Bounds on the strength of the ¹A₁ → ¹B₂ line of GeH₃⁺

GeH₃⁺ is trigonal planar, in the yz plane with one bond along z. It has Ge–H = 1.53 Å. Ĥ is the Coulomb Hamiltonian of 6 electrons (28 more are frozen) in 7 orbitals: 5a₁′² 4e′⁴ of Hartree–Fock (RHF) in cc-pVDZ, and the 4 virtual combinations closest to the STO-3G space. Its rounded integrals define a finite-basis problem, not the continuum one. Energies are in mEh, with totals counted from E(RHF) = −2076.761 Eh. The Fock levels are 5a₁′ −987 (64% on Ge), 4e′ −751 (55% on H), 3a₂″ −181 (100% on Ge), 6a₁′ 22 (65% on H) and 5e′ 203 (56% on Ge). Percentages are uncertified weights of orbitals on sets of like atoms and, below, of vectors in excitations i → a of the RHF determinant (only the largest are listed). The active orbitals are then relaxed to minimize the mean energy of the two states below (CASSCF), and keep their names.

ψ₀ is the lowest of 152 ¹A₁ states and ψ₁ the lowest of 128 ¹B₂ states (in C₂v), ω above it. In the full point group, either may be one component of a degenerate level. Bound T = |⟨ψ₁|Σy|ψ₀⟩|, with the sum over electrons, in bohr, and this component's oscillator strength f = ⅔ωT² (ω in Eh), given sharp floors under the next level of each symmetry. The trial pairs φ₀, φ₁ start from the determinant with RHF's occupations and its best combination of single excitations (rank 0/1), and are improved by the Ritz method in their Krylov spaces. Bounds are rounded outwards. Widths are taken from the printed bounds; other table entries, intermediate steps and diagnostics use unrounded values.

As an exception, the bounds on f come from the printed ones on T and ω. The sines s₀ and s₁ and the margin e are rounded up, and the percentage after “at least” down.

ψ₁ is 50% 4e′ → 6a₁′, 28% 4e′ → 5e′ and 6.9% 4e′² → 6a₁′². The second levels, rounded down and proved by untimed Cholesky factorizations, are β = 404 for ¹A₁ (73% 4e′ → 6a₁′) and 496 for ¹B₂ (53% 4e′² → 3a₂″²). Filling the highest eigenvalues of y in these orbitals, 2.44, 1.12 and 0, with 6 electrons gives ‖Σy‖ ≤ 7.2.

A trial state with mean energy E and spread σ is within an angle tan θ ≤ σ/(β − E) of its target; call the resulting sines s₀ and s₁. Let t = |⟨φ₁|Σy|φ₀⟩|, and let Δ_j = √(‖Σy φ_j‖² − t²) be the size of whatever else the operator makes of φ_j. Splitting each ψ along and across its φ, Cauchy–Schwarz puts T within e = s₁Δ₀ + s₀Δ₁ + s₀s₁‖Σy‖ of t cos θ₀ cos θ₁.

At Krylov 8, tan θ₀ ≤ 0.6719/(404 + 40.67) and tan θ₁ ≤ 14.32/(496 − 341.99), so s₀ = 0.00152 and s₁ = 0.0927. There t = 0.3725, Δ₀ = 1.94 (68% 4e′ → 5e′ and 26% 4e′ → 6a₁′) and Δ₁ = 2.18 (17% 5a₁′ → 6a₁′ and 16% 4e′² → 6a₁′ 5e′). So e = 0.0927×1.94 + 0.00152×2.18 + 0.00152×0.0927×7.2 ≈ 0.185, and T lies between 0.9957×0.3725 − e and 0.3725 + e, in [0.18, 0.56]. Temple's corrections σ²/(β − E) are 0.00102 and 1.33, which put ω in [381.3, 382.7] about E₁ − E₀ = 382.66.
trial pair | dimensions | ms | t | Δ₀ | Δ₁ | s₀ | s₁ | T | ω | f
rank 0/1 | 1/4 | 0.3 | 0.5569 | 2.12 | 2.68 | 0.487 | 0.974 | [0, 7.4] | [−573, 562] | ≤ 21
Krylov 2 | 2/2 | 0.3 | 0.4934 | 1.93 | 2.21 | 0.155 | 0.715 | [0, 3.1] | [282, 422] | [0, 2.8]
Krylov 4 | 4/4 | 0.6 | 0.4311 | 1.92 | 2.17 | 0.0338 | 0.351 | [0, 1.3] | [367, 390] | [0, 0.44]
Krylov 6 | 6/6 | 0.9 | 0.3905 | 1.94 | 2.20 | 0.00772 | 0.198 | [0, 0.81] | [377.8, 384.1] | [0, 0.17]
Krylov 8 | 8/8 | 1 | 0.3725 | 1.94 | 2.18 | 0.00152 | 0.0927 | [0.18, 0.56] | [381.3, 382.7] | [0.008, 0.081]
Krylov 12 | 12/12 | 2 | 0.3813 | 1.94 | 2.18 | 7.68×10⁻⁵ | 0.00814 | [0.365, 0.398] | [382.448, 382.460] | [0.0339, 0.0404]
Krylov 16 | 16/16 | 2 | 0.3849 | 1.94 | 2.18 | 4.40×10⁻⁶ | 0.00129 | [0.3823, 0.3874] | [382.456, 382.457] | [0.0372, 0.0383]

At Krylov 16, 99.6% of e comes from the upper state's angle alone; the upper state is 154 below its β, and the lower one 445. T's interval, of first order in the errors, is 1.3% of its middle wide, while ω's, of second order, is 0.00026%. This space has no diffuse or outer correlating orbitals, so the real line can lie far from the model's. The starting pair gives f = 0.0904, at least 136% too high.

Varying Ge–H, with new orbitals, Krylov 16 gives:
Ge–H | upper state | s₀ | s₁ | T | ω
1.30 Å | 53% 4e′ → 5e′ and 29% 4e′ → 6a₁′ | 2.38×10⁻⁶ | 0.00176 | [0.1172, 0.1233] | [473.445, 473.446]
1.53 Å | 50% 4e′ → 6a₁′ and 28% 4e′ → 5e′ | 4.40×10⁻⁶ | 0.00129 | [0.3823, 0.3874] | [382.456, 382.457]
1.80 Å | 49% 4e′ → 6a₁′ and 18% 4e′² → 6a₁′² | 1.26×10⁻⁵ | 0.00144 | [0.5913, 0.5978] | [264.385, 264.386]
2.10 Å | 32% 4e′ → 6a₁′ and 29% 4e′² → 6a₁′² | 0.000118 | 0.00218 | [0.520, 0.532] | [149.253, 149.254]
2.40 Å | 32% 4e′² → 6a₁′² and 21% 4e′ → 6a₁′ | 0.00111 | 0.00323 | [0.371, 0.393] | [73.422, 73.424]

So T is higher at 1.80 Å than at any other value shown. The energy ω falls at each step from 1.30 Å to 2.40 Å.